Contact forces on a line: energy bounds for AAAABC with masses 3 : 1 : 2

Particles on a continuous line, at zero total momentum, have H = Σpᵢ²/2mᵢ − Σgᵢⱼ δ(xᵢ − xⱼ), with ħ = 1, masses m_A = 3, m_B = 1 and m_C = 2, and couplings g_AA = 0, g_AB = 2, g_AC = 1 and g_BC = 3. Like particles are bosons. Bound the bottom E of the spectrum of AAAABC, and test its stability.

Bounds given as decimals are rounded outwards (lower ones down, upper ones up), and decimal values of ε down. Percentages come from the printed numbers.

Pairs. If the kinetic energy is shared out as Σaᵢⱼpᵢⱼ², with pᵢⱼ conjugate to xᵢ − xⱼ, each attractive pair contributes at least −g²/4a. With μ the reduced mass, the naive a = 1/(10μ) drops the pairs' overall motion, and Hall and Post's a = (mᵢ + mⱼ)/(2μΣm) does not. Their optimized version also mixes spectators' momenta into each pᵢⱼ (particles are numbered alphabetically). Percentages are gaps to the best upper bound, relative to its size.
The attractive pairs AB, AC and BC get a = (2/15, 1/12, 3/20) and E ≥ 4 × (−15/2) + 4 × (−3) − 15 = −57 (188%), or a = (8/45, 5/36, 3/20) and E ≥ 4 × (−45/8) + 4 × (−9/5) − 15 = −447/10 (126%). With p₁₅ = (p₁ − p₅)/2 − (2/25)(p₂ + p₃ + p₄) − (7/100)p₆, p₁₆ = (p₁ − p₆)/2 − (11/94)(p₂ + p₃ + p₄) − (5/47)p₅ and p₅₆ = (p₅ − p₆)/2 − (3/80)(p₁ + p₂ + p₃ + p₄), the shares can be a = (0.31974, 0.15511, 0.41738), rounded down, and E ≥ −24.35 (23%).

Orderings. Cut space into the orderings of the particles, and split each contact's g into shares y and y′ for the two orderings that meet there. In one ordering, give the particles numbers u that step up by y from left to right. Completing the squares |∂ᵢΨ + 2mᵢuᵢΨ|², with Σmu shifted to 0, absorbs those shares and leaves the energy ε = −2[Σmu² − (Σmu)²/Σm], so E ≥ min ε. One choice is y = g/2. Another is Barta's, 2mᵢuᵢ = −∂ᵢ ln ψ for ψ = exp(−Σκᵢⱼ|xᵢ − xⱼ|) with κ = μg, and then ε is ψ's local energy. Mirror images are counted together.
Here κ = 0 (AA), 3/2 (AB), 6/5 (AC) and 2 (BC).
ordering | ε for y = g/2 | 2mu from ψ | its ε
AAAABC | −111/5 | −27/10, −27/10, −27/10, −27/10, 4, 34/5 | −1221/50
AAAACB | −39/5 | −27/10, −27/10, −27/10, −27/10, 14/5, 8 | −1941/50
AAABAC | −159/5 | −27/10, −27/10, −27/10, 1, 3/10, 34/5 | −393/25
AAABCA | −51 | −27/10, −27/10, −27/10, 1, 22/5, 27/10 | −51/5
AAACAB | −51/5 | −27/10, −27/10, −27/10, 2/5, −3/10, 8 | −357/10
AAACBA | −219/5 | −27/10, −27/10, −27/10, 2/5, 5, 27/10 | −87/5
AABAAC | −159/5 | −27/10, −27/10, −2, 3/10, 3/10, 34/5 | −801/50
AABACA | −231/5 | −27/10, −27/10, −2, 3/10, 22/5, 27/10 | −21/2
AABCAA | −291/5 | −27/10, −27/10, −2, 2, 27/10, 27/10 | −393/50
AACAAB | −51/5 | −27/10, −27/10, −2, −3/10, −3/10, 8 | −1773/50
AACABA | −39 | −27/10, −27/10, −2, −3/10, 5, 27/10 | −429/25
ABAAAC | −111/5 | −27/10, −5, 3/10, 3/10, 3/10, 34/5 | −633/25
ABAACA | −159/5 | −27/10, −5, 3/10, 3/10, 22/5, 27/10 | −99/5
ACAAAB | −39/5 | −27/10, −22/5, −3/10, −3/10, −3/10, 8 | −381/10
BAAAAC | −3 | −8, 3/10, 3/10, 3/10, 3/10, 34/5 | −2181/50
Halving is limited by AABCAA, where u = (0, 0, 1, 5/2, 3, 3) and E ≥ −2[135/2 − 24²/15] = −291/5 (194%). Barta's choice is limited by BAAAAC, and gives E ≥ −2181/50 (120%).

Best shares. Maximizing min ε, with y + y′ ≥ g at each contact, is a convex problem, whose solution is rounded here. The last column compares its multipliers with the orderings' probabilities in the best one-term trial state, each rounded so that they add up to 1.
ordering | y | ε | probability
AAAABC | 0, 0, 0, 1.69, 0.58 | −21.15 | 0.059 / 0.049
AAAACB | 0, 0, 0, 0.85, 2.42 | −20.99 | 0.074 / 0.052
AAABAC | 0, 0, 0.82, 0.31, 1.25 | −20.94 | 0.057 / 0.056
AAABCA | 0, 0, 0.9, 1.05, −0.25 | −21.11 | 0.065 / 0.084
AAACAB | 0, 0, 0.5, 0.15, 2.73 | −21.05 | 0.081 / 0.060
AAACBA | 0, 0, 0.5, 1.95, −0.73 | −20.88 | 0.069 / 0.086
AABAAC | 0, −0.01, 1.18, 0, 1.24 | −21.00 | 0.055 / 0.058
AABACA | 0, 0.04, 1.1, 0.87, −0.24 | −20.95 | 0.065 / 0.086
AABCAA | 0, 0.09, 1.5, 0.13, 0 | −21.01 | 0.068 / 0.098
AACAAB | 0, 0.17, 0.5, 0, 2.77 | −21.06 | 0.081 / 0.062
AACABA | 0, 0.14, 0.5, 1.91, −0.77 | −20.98 | 0.071 / 0.088
ABAAAC | −0.81, 2.01, 0, 0, 1.2 | −21.11 | 0.055 / 0.052
ABAACA | −0.79, 1.96, 0, 0.86, −0.2 | −21.06 | 0.067 / 0.078
ACAAAB | −0.14, 0.83, 0, 0, 2.79 | −21.07 | 0.074 / 0.055
BAAAAC | 2.81, 0, 0, 0, 1.14 | −20.96 | 0.059 / 0.036
So E ≥ −21.15, and with six decimals in y, E ≥ −21.02 (6.2%, 0.1 s).

Upper bounds. The state exp(−Σ c × gap between neighbours) is continuous if each rate c depends only on the two groups that the gap separates, and an ordering then has weight Π1/c, as does its mirror image.
Barta's ψ has c = 27/10 (A|AAABC), 8 (B|AAAAC), 34/5 (C|AAAAB), 27/5 (AA|AABC), 77/10 (AB|AAAC), 71/10 (AC|AAAB), 54/5 (BC|AAAA), 81/10 (AAA|ABC) and 37/5 (AAB|AAC), and the weighted mean of its ε gives E ≤ −17.48. Rates (4.4, 6.3, 6.6, 7.6, 8.4, 8.6, 9.8, 9.4, 9.2) give −19.53, and a sum of six such terms gives −19.79 (9.8 s).

Result. The same method bounds the fragments, whose energies are the break-up thresholds. For the whole cluster, −21.02 ≤ E ≤ −19.79. The thresholds obey E(AAABC) ≥ −15.86, E(AABC) + E(AA) ≥ −11.06, E(AAAAB) ≥ −8.81 and E(ABC) + E(AAA) ≥ −6.72, and the rest are no lower than the last, so AAAABC is stable by at least 3.9.